Particular solutions in a notched octagon

The vertices are A(3, 0), B(8, 0), C(9, 2), D(9, 6), E(1, 7), F(7, 2), G(0, 2) and H(0, 1), anticlockwise. Enclose the lowest eigenvalues of the continuum −∇² with hard walls.

Bounds are rounded outwards (lower ones down, upper ones up), and the relative error ε is rounded up.

In polar coordinates about a corner, with θ = 0 on the next side and continuous across the polygon, write [ν] = J_ν(1.08r) sin νθ. If ν is a multiple of 180°/angle, this vanishes on both adjacent sides. The sum u of the terms below solves −∇²u = 1.08²u exactly, and is fitted to be small on the walls. Every fit starts from an accurate finite-element estimate of the level.

corner | angle | terms | r, θ at (7, 4.5) | value there
A | 161.57° | 0.34[1.114] + 0.07[2.228] − 0.95[3.342] | 6.021, 48.4° | −0.09738
B | 116.57° | −0.14[1.544] + 0.34[3.088] | 4.610, 39.1° | 0.12915
C | 153.43° | 0.58[1.173] − 0.53[2.346] | 3.202, 38.7° | −0.14704
D | 97.13° | 2.08[1.853] | 2.500, 44.0° | 1.01198
E | 32.68° | −1.98[5.508] | 6.500, 17.2° | −0.71680
F | 320.19° | 0.53[0.562] − 0.06[1.124] + 0.62[1.686] − 1.02[2.249] + 0.2[2.811] − 0.07[3.373] | 2.500, 270.0° | 0.83502
G | 90° | 0.21[2] | 7.433, 109.7° | 0.01406
H | 108.43° | −0.14[1.660] + 0.11[3.320] | 7.826, 45.0° | −0.03372

side | u at its midpoint, corner by corner | proved bound on its size along the side
AB | 0.150 − 0.327 + 0.176 + 0.012 − 0.039 + 0.021 = −0.007 | 0.056
BC | −0.141 − 0.059 + 0.044 + 0.197 + 0.009 − 0.039 = 0.011 | 0.026
CD | 0.222 + 0.089 − 0.062 − 0.190 − 0.023 − 0.022 = 0.014 | 0.044
DE | −0.114 − 0.031 + 0.035 − 0.020 + 0.057 + 0.016 = −0.057 | 0.065
EF | 0.278 + 0.041 − 0.133 − 0.302 − 0.003 + 0.030 = −0.089 | 0.092
FG | 0.296 − 0.085 − 0.209 − 0.459 + 0.473 + 0.006 = 0.022 | 0.054
GH | −0.1507 + 0.0349 + 0.1521 + 0.2298 − 0.2788 + 0.0321 = 0.0194 | 0.020
HA | 0.015 + 0.046 + 0.508 − 0.685 + 0.019 + 0.087 = −0.010 | 0.023

On the disc of radius 1.7 about (7, 4.5), the angular mean of u is 0.9953 J₀(1.08r), whose square integrates to 0.9953²π×1.7²(J₀² + J₁²), with J₀ = 0.3190 and J₁ = 0.5819 at the rim. So ‖u‖ ≥ 1.99. Then ε = (wall maximum)√area/‖u‖ ≤ 0.092√36.5/1.99 ≤ 0.28, and Moler–Payne puts a level between 1.08²/(1 ± ε), in [0.91, 1.62]. It is λ₁, since finite elements prove λ₂ ≥ 2.07. Longer sums, with the wavenumber refitted, give:

terms | relative error ε | lower | upper | time
24 | 0.058 | 1.09 | 1.23 | 0.5 s
32 | 0.0052 | 1.150 | 1.163 | 0.6 s
40 | 0.0018 | 1.1548 | 1.1591 | 0.7 s
48 | 0.00079 | 1.1560 | 1.1579 | 1.0 s

With one corner left out and all 40 terms placed at the others, ε is useless without F (ν = 0.562), 0.026 without C (ν = 1.173), 0.011 without D (ν = 1.853), 0.0052 without B (ν = 1.544), 0.0024 without H (ν = 1.660), 0.0018 without E (ν = 5.508), 0.0017 without G (ν = 2) and 0.0015 without A (ν = 1.114).

Higher levels are enclosed in the same way, and numbered by finite-element bounds on their neighbours.

level | the one before ≤ | the next ≥ | ε, 48 terms | enclosure
2 | 1.16 | 2.51 | 0.0027 | 2.108 to 2.120
3 | 2.12 | 2.82 | 0.0019 | 2.5658 to 2.5756
4 | 2.58 | 3.24 | 0.0046 | 2.862 to 2.889